A Schur complement for the transverse-field Ising model on a square

The bonds ⟨ij⟩ are 1–2, 1–4, 2–3, 3–4. With Pauli matrices, H = Σ J ZᵢZⱼ − Σ h Xᵢ. Enclose the lowest eigenvalue E₀ for
  (a) J = −3; h = 4
  (b) J = −1; h = 2
  (c) J = 1; h = 3
  (d) J = 2; h = 1

Bounds, including intermediate ones, are rounded outwards (lower ones down, upper ones up). Percentages come from the rounded numbers as printed.

(a) No off-diagonal element is positive, so by Perron–Frobenius some ground state is nonnegative and has every symmetry. Up to the site permutations (1 2 3 4) and (1 3), and flipping all spins, the amplitudes (with their weights) are ψ₁ on ↑↑↑↑ (2), ψ₂ on ↓↑↑↑ (8), ψ₃ on ↓↓↑↑ (4), ψ₄ on ↓↑↓↑ (2). The weight w counts the configurations that share an amplitude. H is symmetric for the squared norm Σ wψ², and ⟨H⟩ = Σ wψ(Hψ)/Σ wψ². On the amplitudes, H acts as
  (Hψ)₁ = −12ψ₁ − 16ψ₂
  (Hψ)₂ = −4ψ₁ − 8ψ₃ − 4ψ₄
  (Hψ)₃ = −16ψ₂
  (Hψ)₄ = −16ψ₂ + 12ψ₄

Single out ψ₁, which has the lowest diagonal entry. Call its index a, and write Hₐₖ for the coefficient of ψₖ in (Hψ)ₐ. The block Q of the other amplitudes has no positive off-diagonal element. So for any positive vector u, it exceeds the diagonal matrix of the ratios dₖ = (Qu)ₖ/uₖ by a sum of squares. Eliminating those amplitudes then proves H ≥ E, if E is below every dₖ and Σₖ HₐₖHₖₐ/(dₖ − E) ≤ Hₐₐ − E. With u = (1, …, 1) the ratios are −12, −16, −4, and E = −20.03 passes:
  64/(−12 + 20.03) ≤ 7.9702 ≤ −12 + 20.03 = 8.03.

With u = (5, 5, 3) the ratios are −52/5, −16, −44/3, and E = −19.33 passes:
  64/(−52/5 + 19.33) ≤ 7.1669 ≤ −12 + 19.33 = 7.33.

For an upper bound, ψ = (14, 6, 5, 3) has Hψ = (−264, −108, −96, −60) and ⟨H⟩ = (−7392 − 5184 − 1920 − 360)/(392 + 288 + 100 + 18) = −2476/133 ≤ −18.6165. Second-order perturbation theory, Hₐₐ − Σₖ HₐₖHₖₐ/(Hₖₖ − Hₐₐ), gives −12 − 16/3 ≈ −17.333, provably too high.

Hence −19.33 ≤ E₀ ≤ −18.6165, a gap of 11% of the trial energy's depth below the best unsymmetrized configuration (at −12). Numerically (uncertified) E₀ ≈ −18.6242, so the lower bound has 99% of the slack.

(b) Now
  (Hψ)₁ = −4ψ₁ − 8ψ₂
  (Hψ)₂ = −2ψ₁ − 4ψ₃ − 2ψ₄
  (Hψ)₃ = −8ψ₂
  (Hψ)₄ = −8ψ₂ + 4ψ₄

Single out ψ₁. With u = (1, …, 1) the ratios are −6, −8, −4, and E = −9.15 passes:
  16/(−6 + 9.15) ≤ 5.0794 ≤ −4 + 9.15 = 5.15.

With u = (3, 3, 2) the ratios are −16/3, −8, −8, and E = −8.73 passes:
  16/(−16/3 + 8.73) ≤ 4.7106 ≤ −4 + 8.73 = 4.73.

For an upper bound, ψ = (19, 11, 10, 7) has Hψ = (−164, −92, −88, −60) and ⟨H⟩ = (−6232 − 8096 − 3520 − 840)/(722 + 968 + 400 + 98) = −4672/547 ≤ −8.5411. Second-order perturbation theory gives −4 − 4 = −8, provably too high.

Hence −8.73 ≤ E₀ ≤ −8.5411, a gap of 4.2% of the trial energy's depth below the best unsymmetrized configuration (at −4). Numerically E₀ ≈ −8.5431, so the lower bound has 99% of the slack.

(c) Now
  (Hψ)₁ = 4ψ₁ − 12ψ₂
  (Hψ)₂ = −3ψ₁ − 6ψ₃ − 3ψ₄
  (Hψ)₃ = −12ψ₂
  (Hψ)₄ = −12ψ₂ − 4ψ₄

Single out ψ₄. With u = (1, …, 1) the ratios are −8, −9, −12, and E = −13.05 passes:
  36/(−9 + 13.05) ≤ 8.8889 ≤ −4 + 13.05 = 9.05.

With u = (4, 5, 5) the ratios are −11, −42/5, −12, and E = −12.6 passes:
  36/(−42/5 + 12.6) ≤ 8.5715 ≤ −4 + 12.6 = 8.6.

For an upper bound, ψ = (3, 4, 4, 6) has Hψ = (−36, −51, −48, −72) and ⟨H⟩ = (−216 − 1632 − 768 − 864)/(18 + 128 + 64 + 72) = −580/47 ≤ −12.3404. Second-order perturbation theory gives −4 − 9 = −13, provably too low.

Hence −12.6 ≤ E₀ ≤ −12.3404, a gap of 3.1% of the trial energy's depth below the best unsymmetrized configuration (at −4). Numerically E₀ ≈ −12.3468, so the lower bound has 98% of the slack.

(d) Now
  (Hψ)₁ = 8ψ₁ − 4ψ₂
  (Hψ)₂ = −ψ₁ − 2ψ₃ − ψ₄
  (Hψ)₃ = −4ψ₂
  (Hψ)₄ = −4ψ₂ − 8ψ₄

Single out ψ₄. With u = (1, …, 1) the ratios are 4, −3, −4, and E = −8.71 passes:
  4/(−3 + 8.71) ≤ 0.7006 ≤ −8 + 8.71 = 0.71.

With u = (1, 2, 1) the ratios are 0, −3/2, −8, and E = −8.57 passes:
  4/(−3/2 + 8.57) ≤ 0.5658 ≤ −8 + 8.57 = 0.57.

For an upper bound, ψ = (1, 4, 2, 29) has Hψ = (−8, −34, −16, −248) and ⟨H⟩ = (−16 − 1088 − 128 − 14384)/(2 + 128 + 16 + 1682) = −3904/457 ≤ −8.5426. Second-order perturbation theory gives −8 − 1/2 = −8.5, provably too high.

Hence −8.57 ≤ E₀ ≤ −8.5426, a gap of 5.0% of the trial energy's depth below the best unsymmetrized configuration (at −8). Numerically E₀ ≈ −8.5431, so the lower bound has 98% of the slack.